Electrons at fillings 2/9, 3/8 and 4/7 of the n = 2 Landau level, in an inversion layer

Spin-polarized electrons on the infinite plane are confined to the n = 2 Landau level, with ν particles per flux quantum. Lengths are in magnetic lengths ℓ, and energies in e²/ℓ. The Coulomb law is averaged over a frozen Fang–Howard profile of density ∝ z² exp(−z/0.8). The pair potential v(r) has the transform v̂(k) = (2π/k)(8 + 7.2k + 1.92k²)/(8(1 + 0.8k)³). The level's form factor is F = 1 − x + (1/8)x², with x = k². We bound ε, the least interaction energy per particle less the uniform mean field, in this projected model.

Bounds are rounded outwards: lower ones and their terms down, and upper ones (the trial states' energies) up. Gaps and percentages come from the printed numbers.

The guiding centres Rⱼ have a structure factor s = ⟨|Σⱼ exp(ik·Rⱼ)|²⟩/N ≥ 0, averaged over angles and without the mean density's peak. Write x = k² and [f] = ∫s f exp(−x/2) dx. A particle has on average aₘ = 2ν − 2(−1)ᵐ + [Lₘ] ≥ 0 partners of relative angular momentum m, with Laguerre's Lₘ(x). The statistics make aₘ = 0 for even m. Pairs of holes can't be negative in number either, so aₘ ≥ 8 − 4/ν for odd m. With U = (1 − x + (1/8)x²)² v̂/(4π), ε = ε₀ + [U]/2, where ε₀ = −½∫U exp(−x/2) dx = −0.20540, rounded down. Since s ≥ 0, any W ≤ U has [W] ≤ [U]. A certificate is a W whose moment the constraints bound from below. Interval arithmetic proves each inequality for all x > 0.

Those are the pair constraints. For three-fermion operators O, ⟨O†O + OO†⟩ ≥ 0 gives matrix conditions on the same unknowns. T2 is for a pair with odd m and a hole with angular momentum j about it, up to some m + j. Its diagonal is aₘ/4 + [ψ] ≥ 1, where ψ = 2(i!/(i + l)!) xˡ Lᵢ⁽ˡ⁾(x)² exp(−x/2), i = min(m, j) and l = |m − j|. T1 is for three particles, up to some total angular momentum, and starts with 3a₁ + a₃ ≥ 16 − 16/(3ν).

ν = 2/9.
W = 0.0204L₀ + 0.0091L₂ + 0.0078L₃ + 0.0136L₄ + 0.0059L₅ + 0.0021L₆ + 0.0006L₇ = 0.0595 − 0.1423x + 0.2172x²/2 − 0.1842x³/6 + 0.0956x⁴/24 − 0.0311x⁵/120 + 0.0063x⁶/720 − 0.0006x⁷/5040 ≤ U

x | 0.5 | 1.3 | 2 | 4.8 | 7 | 10.8 | 15
U | 0.09133 | 0.00116 | 0.02513 | 0.03819 | 0.00049 | 0.4764 | 3.025
W | 0.01190 | 0.00105 | 0.01968 | 0.03761 | −0.00574 | 0.4742 | 2.927

So [W] = 0.0618 − 0.119ν + 0.0078a₃ + 0.0059a₅ + 0.0006a₇, and ε ≥ −0.20540 + 0.01767 = −0.18773.

ν = 3/8. Use T2 for m = 1 and j = 1, with ψ = 2(1 − x)² exp(−x/2). The optimum with pair constraints alone violates it, with a₁/4 + [ψ] = 0.815.
W = 0.00691L₀ + 0.004305L₁ + 0.00341L₂ + 0.00725L₄ + 0.00187L₅ + 0.01722ψ = 0.023745 − 0.049475x + 0.06561x²/2 − 0.0477x³/6 + 0.0166x⁴/24 − 0.00187x⁵/120 + 0.01722ψ ≤ U

x | 0.5 | 1.2 | 2 | 4 | 5.7 | 10 | 14.4
U | 0.09133 | 0.00006 | 0.02513 | 0.05348 | 0.01566 | 0.2751 | 2.473
W | 0.01296 | 0.00003 | 0.01565 | 0.04498 | 0.01565 | 0.2366 | 2.471

So [W] = 0.04001 − 0.04749ν + 0.00187a₅ + 0.01722(a₁/4 + [ψ] − 1), and ε ≥ −0.20540 + 0.01110 = −0.19430.

ν = 4/7. Use T2 for m = 1 and j = 1, with ψ = 2(1 − x)² exp(−x/2). The optimum with pair constraints alone violates it, with a₁/4 + [ψ] = 0.815.
W = 0.0068L₀ + 0.00425L₁ + 0.0034L₂ + 0.0072L₄ + 0.0018L₅ + 0.017ψ = 0.02345 − 0.04885x + 0.0646x²/2 − 0.0468x³/6 + 0.0162x⁴/24 − 0.0018x⁵/120 + 0.017ψ ≤ U

x | 0.5 | 1.2 | 2 | 4 | 5.7 | 10 | 14.8
U | 0.09133 | 0.00006 | 0.02513 | 0.05348 | 0.01566 | 0.2751 | 2.833
W | 0.01279 | −0.00003 | 0.01538 | 0.04450 | 0.01565 | 0.2335 | 2.828

So [W] = 0.0147 + 0.0018(a₅ − 1) + 0.017(a₁/4 + [ψ] − 1), and ε ≥ −0.20540 + 0.00735 = −0.19805.

Upper bounds come from Hartree–Fock states. Uniform occupation gives νε₀, and each density wave adds its direct energy less its exchange.

State | ν = 2/9 | ν = 3/8 | ν = 4/7
uniform occupation | −0.0456 | −0.0770 | −0.1173
stripes | −0.1617 (period 6.3) | −0.1763 (period 6.2) | −0.1860 (period 6.2)
triangular Wigner crystal | −0.1723 | −0.1721 | −0.1821 (of holes)
triangular crystal of 2-particle bubbles | −0.1719 | −0.1801 | −0.1865 (of holes)
triangular crystal of 3-particle bubbles | −0.1487 | −0.1802 | −0.1883 (of holes)
triangular crystal of 4-particle bubbles | – | −0.1718 | −0.1852 (of holes)

Optimized lower bounds follow, first from the pair constraints up to a given m, and last with one group of them left out.

Constraints | ν = 2/9 | ν = 3/8 | ν = 4/7 | Time
s ≥ 0 alone | −0.2054 | −0.2054 | −0.2054 | –
m ≤ 1 | −0.2054 | −0.2054 | −0.2054 | 0.1 s
m ≤ 3 | −0.2054 | −0.2054 | −0.2054 | 0.1 s
m ≤ 5 | −0.1901 | −0.1959 | −0.1992 | 0.09 s
m ≤ 7 | −0.1875 | −0.1955 | −0.1992 | 0.1 s
m ≤ 11 | −0.1873 | −0.1953 | −0.1992 | 0.2 s
m ≤ 15 | −0.1873 | −0.1953 | −0.1992 | 0.1 s
m ≤ 19 | −0.1872 | −0.1953 | −0.1992 | 0.2 s
pairs and T1 to 15 | −0.1872 | −0.1946 | −0.1971 | 0.3 s
pairs and T2 to 4 | −0.1872 | −0.1936 | −0.1977 | 0.2 s
pairs and T2 to 10 | −0.1868 | −0.1924 | −0.1966 | 0.7 s
pairs and T1 to 15 and T2 to 16 | −0.1864 | −0.1914 | −0.1958 | 1.5 s
m ≤ 19 without the statistics' zeros | −0.1873 | −0.1954 | −0.1992 | –
m ≤ 19 without aₘ ≥ 0 | −0.1945 | −0.1967 | −0.1992 | –
m ≤ 19 without hole pairs | – | – | −0.1994 | –

With gaps relative to the best trial state's gain over uniform occupation:
At ν = 2/9, −0.1864 ≤ ε ≤ −0.1723 (11%); T1 and T2 close 5.4% of the gap that pairs leave.
At ν = 3/8, −0.1914 ≤ ε ≤ −0.1802 (11%); T1 and T2 close 26% of the gap that pairs leave.
At ν = 4/7, −0.1958 ≤ ε ≤ −0.1883 (11%); T1 and T2 close 31% of the gap that pairs leave.

The first amplitudes at the relaxations' optima are uncertified, and 0 means under 0.0005.

m | 1 | 3 | 5 | 7
pseudopotential Vₘ | 0.295 | 0.256 | 0.219 | 0.186
ν = 2/9: aₘ with pair constraints | 0.32 | 0 | 0 | 0
with T1 and T2 | 0.38 | 0 | 0 | 0.75
in the best trial state | 0.03 | 0.31 | 1.03 | 1.64
ν = 3/8: aₘ with pair constraints | 1.58 | 0 | 0 | 2.86
with T1 and T2 | 1.37 | 0.40 | 0.56 | 2.31
in the best trial state | 1.52 | 0.75 | 0.79 | 1.30
ν = 4/7: aₘ with pair constraints | 2.43 | 1.10 | 1.00 | 4.74
with T1 and T2 | 2.20 | 1.53 | 1.64 | 2.84
in the best trial state | 2.18 | 1.78 | 1.92 | 2.28